One qubit and two modes with transverse and anisotropic coupling

With Pauli matrices X, Y, Z and untruncated oscillators a and b, in units of a's quantum,
H = 0.5Z + a†a + 1.5b†b + 0.5X(a + a†) + [(0.8X + 0.4iY)b† + h.c.].
Bound the ground energy E from below, by sums of squares and by constraints on the ground state's moments.

Bounds are rounded outwards (lower ones down, upper ones up). Gaps and percentages come from the printed numbers, unless stated otherwise.

H is real and commutes with Z(−1)^(a†a + b†b). A Ritz state with up to 8 quanta gives E ≤ −1.12446661, which is S ≈ 0.624 below the uncoupled level at −0.500. Dropping the squares A†A with A = 0.5X + a and 1.5A†A with A = (8/15)X + (4/15)iY + b leaves −47/60 + (139/150)Z, so E ≥ −1.7100, a gap of 0.94 S.

Any other squares A†A may be dropped too, if what remains acts on the qubit alone. Letting A combine a, a†, b, b† and qubit operators of the same symmetry gives −1.2437, closing 80% of that gap. Further terms in A, the best pair first:
Zb and Zb†: −1.1461, 96% closed (in their place, the pair with Za would reach about −1.1940).
Za and Za†: −1.1327, 99% closed.

Pruned and rounded, such a certificate is H = R + Σ Qᵢⱼvᵢ†vⱼ, with Q positive semidefinite and given by its lower triangle:
v = (X, iY, a, a†, b, b†, Zb, Zb†),
Q = [0.62; −0.3, 0.39; 0.38, −0.1, 0.94; 0.12, −0.1, 0, 0.06; 0.3, 0.01, −0.04, −0.01, 0.67; 0.13, −0.1, 0.01, 0.04, 0.02, 0.05; 0.12, 0.24, 0.06, 0.05, 0.05, 0.01, 0.7; −0.17, 0.13, −0.05, −0.06, −0.01, −0.05, −0.02, 0.08].
Expanding reproduces H's terms with oscillators, for example:
Xa: 0.38 + 0.12 = 0.5
Xb: 0.3 + 0.13 + 0.24 + 0.13 = 0.8
iYb: −0.12 − 0.17 − 0.01 − 0.1 = −0.4
a†a: 0.94 + 0.06 = 1
b†b: 0.67 + 0.05 + 0.7 + 0.08 = 1.5
iYa: 0.1 − 0.1 = 0
ab: 0.01 − 0.01 = 0
b†a: −0.04 + 0.04 = 0
b²: 0.02 − 0.02 = 0
Zab: −0.05 + 0.05 = 0
What remains is R = −1.2, so E ≥ −1.2. This short version closes 87% of the first gap.

Allowing every A that is linear in the oscillators is the same as minimizing ⟨H⟩ over moments of degree 2 with all ⟨A†A⟩ ≥ 0, and gives −1.1327. An eigenstate also has ⟨[H, O]⟩ = 0, which that optimum violates. Of the most violated cases, these four gain most, with shares from unrounded bounds:
[H, Xb] = −0.8 + 0.4Z − 1.5Xb + iYb − 0.8(Zb² − Zb†b) has the mean 0.048. Imposed alone, it closes 8.3% of what is left.
[H, Xa] = −0.5 − Xa + iYa − 0.8(Zab − Zb†a) has the mean 0.036. Imposed alone, it closes 7.9% of what is left.
[H, iYa] = −0.5Z + Xa − iYa − Za² − Za†a − 1.6(Zab + Zb†a) has the mean 0.041. Imposed alone, it closes 3.4% of what is left.
[H, iYb] = 0.4 − 0.8Z + Xb − 1.5iYb − Zab − Za†b − 1.6(Zb² + Zb†b) has the mean 0.045. Imposed alone, it closes 3.0% of what is left.
A ground state has ⟨O†[H, O]⟩ ≥ 0 as well, since O cannot lower its energy. The cases that limit the fourth moments are
O = a²: ⟨Xa†²a + 2a†²a²⟩ ≤ 0.
O = ab: ⟨0.8Xa†b†a + 0.4iYa†b†a + 0.5Xa†b†b + 2.5a†b†ab⟩ ≤ 0.
O = b²: ⟨1.6Xb†²b + 0.8iYb†²b + 3b†²b²⟩ ≤ 0.

In the table O runs over the products whose commutator fits the degree, and ⟨Oᵢ†[H, Oⱼ]⟩ is a positive matrix.
constraints | moments | lower bound | gap/S | time
degree 2: squares | 17 | −1.1327 | 0.013 | 10 ms
and [H, O] | 17 | −1.1294 | 0.0079 | 10 ms
and O†[H, O] | 17 | −1.1294 | 0.0079 | 20 ms
degree 4: squares alone | 75 | −1.1327 | 0.013 | 50 ms
and O†[H, O] for O = a², ab, b² | 75 | −1.124567 | 1.6e-4 | 40 ms
and [H, O] | 75 | −1.124517 | 8.1e-5 | 50 ms
and O†[H, O] | 75 | −1.12446663 | 3.2e-8 | 0.1 s
Squares of degree 4 alone gain nothing, as their quartic terms cannot cancel. The solver's residuals are bounded with the ground state's ‖aᵏψ‖ ≤ 0.5ᵏ and ‖bᵏψ‖ ≤ 0.8ᵏ, which follow from taking those powers for O. Maximizing ⟨H⟩ under the last row's constraints gives E ≤ −1.124441 with no trial state.

With ⟨H⟩ held below the Ritz bound, the sixth row encloses these moments of the equal mixture of ground states:
moment | first row's optimum (uncertified) | proved
⟨Z⟩ | −0.615 | [−0.6241, −0.6239]
⟨Xa⟩ | −0.287 | [−0.2671, −0.2670]
⟨Xb⟩ | −0.435 | [−0.4163, −0.4161]
⟨iYb⟩ | 0.274 | [0.2765, 0.2767]
⟨a²⟩ | 0.144 | [0.1335, 0.1336]
⟨a†a⟩ | 0.089 | [0.0768, 0.0770]
⟨b†b⟩ | 0.192 | [0.1765, 0.1767]